A spin-1 Coulomb problem with Rashba coupling

In effective atomic units, H = ½p² + 2(S_xp_y − S_yp_x) − 1/r, with spin-1 matrices S. Enclose E, the second level with J_z = L_z + S_z = 0, in the 2D continuum.

Bounds are rounded outwards (lower ones down, upper ones up), and each ε up to which W ≥ 0 is proved is rounded down. Gaps and percentages come from the printed numbers.

Without the attraction, H₀ has the lowest band ½p² − √((2p_y)² + (2p_x)²). Its minimum is at |p| = 2, where the energy is E₀ = −2²/2 = −2.

Giving 0.125p² to the attraction puts its second level in this sector, n = 3/2, at −(2/9)/0.25. Then the band of H₀ − 0.125p² starts at −2²/1.5 = −8/3. Together, E ≥ −3.5556.

To prove E ≥ ε, show that H − ε has at most one negative eigenvalue. For a share t of the kinetic energy, write H − ε = [t(p² + λ²)/2 − 1/r] + W. The bracket is diagonal in the Sturmians, which are Coulomb functions with the common exponent λ and ⟨1/r⟩ = 1. Its entries are tλn − 1, with n = radial nodes + |m| + ½, so only the first few are negative. If W ≥ 0, then W ≥ WP(PWP)⁻¹PW for any projector P (Aronszajn), and with P on a few Sturmians that leaves a finite matrix.

Now P takes all Sturmians with n ≤ N. The upper bound is Rayleigh–Ritz's in the same shells, with its own λ, and both are checked in interval arithmetic.
N | functions | λ | t | lower | upper | gap/binding | seconds, given λ
3/2 | 4 | 2.5 | 0.2 | −3.13 | −0.2 | 7.1 | 0.008
5/2 | 7 | 2.5 | 0.15 | −2.83 | −1.61 | 3.0 | 0.007
9/2 | 13 | 2.5 | 0.11 | −2.60 | −2.21 | 0.94 | 0.008
13/2 | 19 | 2 | 0.11 | −2.483 | −2.358 | 0.30 | 0.008
19/2 | 28 | 2 | 0.1 | −2.424 | −2.4051 | 0.046 | 0.008
27/2 | 40 | 2 | 0.098 | −2.41353 | −2.41244 | 0.0026 | 0.01
39/2 | 58 | 2 | 0.097 | −2.4129662 | −2.4129538 | 3.0e-5 | 0.01
55/2 | 82 | 2 | 0.097 | −2.412960132 | −2.412960107 | 6.1e-8 | 0.01
The binding energy obeys 0.412960107 ≤ E₀ − E ≤ 0.412960132, and relative gaps use its lower end. The earlier lower bound falls short of the best upper one by 277% (shared kinetic energy).

At N = 39/2 and λ = 2, a small t leaves more Sturmians with tλn < 1, and a large t makes W ≥ 0 fail sooner:
t | 1/(tλ) | W ≥ 0 is proved up to ε = | lower
0.01 | 50.0 | −2.0403 | none found
0.02 | 25.0 | −2.0809 | none found
0.05 | 10.0 | −2.2053 | −2.413004
0.097 | 5.15 | −2.4089 | −2.4129662
0.19 | 2.63 | −2.8492 | −2.850

The best Ritz function's moments (uncertified) are ⟨1/r⟩ ≈ 0.740, ⟨r⟩ ≈ 1.85 and ⟨S_xp_y − S_yp_x⟩ ≈ −2.04. The weights of abs(m) = 0 and 1 are 0.5107 and 0.4893.

Other levels, bounded the same way:
sector | level | lower | upper | level − E ≥ | ≤
J_z = 1 | 1 | −4.26541 | −4.26540 | −1.85245 | −1.85243
J_z = 2 | 1 | −2.76800 | −2.76799 | −0.35504 | −0.35502
J_z = 0 | 1 | −5.03908 | −5.03907 | −2.62612 | −2.62610

Varying a factor on the coupling:
factor | E₀ | binding at least | at most
0.3 | −0.18 | 0.29979 | 0.29980
0.7 | −0.98 | 0.38022 | 0.38023
1 | −2 | 0.41296 | 0.41297
1.4 | −3.92 | 0.43905 | 0.43906